11 repelling beads joined by 20 springs into a wheel with 10 spokes

Classical beads a to k move in a plane. Each of the springs ab, ac, ak, bc, bd, be, bf, bg, bh, bi, bj, bk, cd, de, ef, fg, gh, hi, ij, jk has the energy r²/2, and each of the 55 pairs of beads adds −ln r, r being their distance. Springs can cross. Enclose the lowest energy E₀.

Bounds are rounded outwards (lower ones down, upper ones up), the best c down, and energies in other dimensions up. Gaps come from the printed bounds.

For any w > 0, −ln r ≥ m(w) − wr²/2 with m = (1 + ln w)/2, and equality at w = 1/r². Giving each pair a weight w leaves Σ m(w) plus a quadratic form in the positions, with the matrix Ω = L − L(w), where L is the springs' graph Laplacian and L(w) that of the weights. So Ω ⪰ 0 proves E₀ ≥ Σ m(w).

Equal weights. The degrees are 3, 10, 3, 3, 3, 3, 3, 3, 3, 3, 3, and det(λ − L) = λ(λ − 5)(λ − 11)(λ² − 5λ + 5)²(λ² − 7λ + 11)². Its lowest nonzero root, 1.382, must cover the eigenvalue 11w of L(w), so w = 0.1256 (rounded down) and E₀ ≥ −29.56.

Paths. There are 20, 35 pairs at graph distances D = 1, 2. Try w = c/D². By Cauchy–Schwarz a pair's r² is at most D times the sum of r² along a shortest path, so it loads each spring there by c/D, shared equally among such paths. The loads, divided by c, are
ab bc bd be bf bg bh bi bj bk: 1 + 6/2 = 4
ac ak cd de ef fg gh hi ij jk: 1 + 1/2 = 1.5
Loads up to 1 keep Ω ⪰ 0, so c ≈ 0.2500. The unrounded c gives m ≈ −0.1931, −0.8863 and E₀ ≥ −34.89. Testing Ω directly allows c = 0.3649, for −24.49.

Free weights. E is convex in the Gram matrix of the beads, so its minimum in 10 dimensions is easy to find, and its unrounded distances give the best w, here rounded down.
pairs | D | r | w | m
ab bc bd be bf bg bh bi bj bk | 1 | 1.995 | 0.251 | −0.19115
ac ak cd de ef fg gh hi ij jk | 1 | 1.233 | 0.657 | 0.28996
ad aj ce ck df eg fh gi hj ik | 2 | 2.345 | 0.181 | −0.35463
ae ai cf cj dg dk eh fi gj hk | 2 | 3.228 | 0.0959 | −0.67222
af ah cg ci dh dj ei ek fj gk | 2 | 3.795 | 0.0694 | −0.83393
ag ch di ej fk | 2 | 3.990 | 0.0628 | −0.88390
Ω has the diagonal 0.68, 7.49, 0.68, 0.68, 0.68, 0.68, 0.68, 0.68, 0.68, 0.68, 0.68, and exact elimination finds only the positive pivots 0.680, 6.66, 0.316, 0.210, 0.158, 0.130, 0.112, 0.09, 0.05, 0.03. So E₀ ≥ −22.040. Weights of 14 digits (0.01 s) give −21.997052, and with the best of 150 descents in 2D,
−21.997052 ≤ E₀ ≤ −21.997051.

Relative to the spring energy, which the virial theorem fixes at 27.5, the gap is 28% with equal weights, 47% with paths, 9.1% with the best c and under 0.0001% with free weights. The relaxed optimum spans 2 dimensions (numerically), with Σx² = 19.9, 19.9 along its principal axes. In 1D the best found is −7.381.